31 particles with the Riesz repulsion 1/r⁶ in a periodic 2D cell

31 identical classical particles lie in a periodic cell of area 31, which is a 1 : √3 rectangle. They and their images interact by v(r) = 1/r⁶. Enclose e₀, the least value of the energy per particle e.

Bounds, including those on the frustration, are rounded outwards (lower ones down, upper ones up). Gaps come from the printed bounds.

The edges are 4.231, 7.328, and the wave exp(2πik·x) with indices (n₁ n₂) has k² = q/53.694, where q = 3n₁² + n₂². Take Ewald's split v = s + w with s = ∫ exp(−τr²) τ² dτ/Γ(3) over τ > π, and let a hat denote the Fourier transform. Then e = b + ½ Σ s(r) + ½ Σ m ŵ(k). The first sum is over a particle's partners and images, averaged over particles, and the second over k ≠ 0, with m = |Σ exp(2πik·x)|²/961. The constant is b = [ŵ(0) − w(0)]/2 = 1.2919. Both sums are nonnegative, so e₀ ≥ 1.291.

A Bravais lattice fits if its reciprocal basis has integer indices with determinant ±31. The best found are:
basis | q | first three r (partners) | ½ Σ s | ½ Σ m ŵ | e, at most
(3 5) (2 −7) | 52, 61 | 0.984 (2), 1.066 (2), 1.213 (2) | 0.716 | 0.224 | 2.232
(1 7) (4 −3) | 52, 57 | 0.984 (2), 1.03 (2), 1.302 (2) | 0.7722 | 0.2350 | 2.300
(4 1) (1 8) | 49, 67 | 0.955 (2), 1.117 (2), 1.19 (2) | 0.7892 | 0.2350 | 2.317
(3 −4) (4 5) | 43, 73 | 0.895 (2), 1.166 (2), 1.251 (2) | 1.1658 | 0.2944 | 2.753
The best of 304 numerical descents is lower by 0.058. A particle's nearest partners average 0.39 at 0.98–0.99, 4.71 at 1.02–1.09, 0.26 at 1.10–1.11, 0.32 at 1.13 and 0.13 at 1.16, and its verified energy gives e₀ ≤ 2.174.

Following Delsarte and Yudin, move a function g(x) = Σ g_k cos(2πk·x)/31 from the first sum to the second. Both stay nonnegative if g lies below s summed over images and g_k ≥ −ŵ(k), and the bound rises by [g₀ − g(0)]/2. Linear programs find g, and Taylor bounds on boxes prove the inequality. Gaps are relative to the 0.882 between b and the upper bound. Unused waves have g_k = 0, so their ½ Σ m ŵ is dropped, which is listed for the best trial on the same scale. The relaxed (dual) optimum can give an unused wave an impossible m ≤ −0.002, and the first with k² < 5.5 is named.
q up to | waves | lower bound | gap | dropped | violated | seconds
16 | 32 | 1.382 | 90% | 24% | m(1 4) = −0.32 | 0.2
36 | 66 | 1.744 | 49% | 21% | m(2 5) = −0.56 | 0.4
57 | 106 | 1.876 | 34% | 18% | m(4 5) = −0.12 | 0.5
117 | 216 | 2.077 | 11% | under 0.1% | m(0 11) = −0.035 | 0.9
175 | 324 | 2.085 | 10% | under 0.1% | m(2 13) = −0.016 | 1.1
268 | 490 | 2.085 | 10% | under 0.1% | m(5 14) = −0.019 | 1.4
So 2.085 ≤ e₀ ≤ 2.174.

Some waves of the best certificate, with m averaged over those related by symmetry (uncertified; 0 means zero within the solvers' tolerance):
indices | number | q | k | ŵ | ŵ + g_k | m, relaxed | m, trial
(0 1) | 2 | 1 | 0.136 | 6.94 | 10.7 | 0 | 0.0002
(1 0) | 2 | 3 | 0.236 | 5.68 | 8.91 | 0 | 0.00033
(0 2) | 2 | 4 | 0.273 | 5.16 | 8.16 | 0 | 0.0002
(1 1) | 4 | 4 | 0.273 | 5.16 | 8.14 | 0 | 0.00032
(3 4) | 4 | 43 | 0.895 | 0.248 | 0.0910 | 0 | 0.0066
(2 6) | 4 | 48 | 0.945 | 0.174 | 0.033 | 0 | 0.0050
(4 0) | 2 | 48 | 0.945 | 0.174 | 0.00071 | 0 | 0.0042
(0 7) | 2 | 49 | 0.955 | 0.162 | 0 | 0.098 | 0.029
(4 1) | 4 | 49 | 0.955 | 0.162 | 0 | 0.0076 | 0.0047
(1 7) | 4 | 52 | 0.984 | 0.132 | 0 | 0.0020 | 0.011
(3 5) | 4 | 52 | 0.984 | 0.132 | 0 | 0.023 | 0.0056
(4 2) | 4 | 52 | 0.984 | 0.132 | 0 | 0.014 | 0.0065
(4 3) | 4 | 57 | 1.030 | 0.0931 | 0 | 0.14 | 0.014
(2 7) | 4 | 61 | 1.066 | 0.0707 | 0 | 0.041 | 0.0044
(3 6) | 4 | 63 | 1.083 | 0.0617 | 0 | 0.058 | 0.0027
(0 8) | 2 | 64 | 1.092 | 0.0576 | 0 | 0.76 | 0.90
(4 4) | 4 | 64 | 1.092 | 0.0576 | 0 | 0.75 | 0.94
(1 8) | 4 | 67 | 1.117 | 0.0470 | 0 | 0.039 | 0.0035
(4 5) | 4 | 73 | 1.166 | 0.0313 | 0.011 | 0 | 0.0019
(5 0) | 2 | 75 | 1.182 | 0.0274 | 0 | 0.022 | 0.0016
(2 8) | 4 | 76 | 1.190 | 0.0256 | 0.036 | 0 | 0.0023
Over all waves, and from unrounded values, the trial's ½ Σ (ŵ + g_k) m is 75% of the gap, with 6% from (1 1), and its pairs' s − g is the rest.

The infinite triangular crystal has e = 2.071. This cell provably frustrates it, by between 0.014 and 0.11 per particle.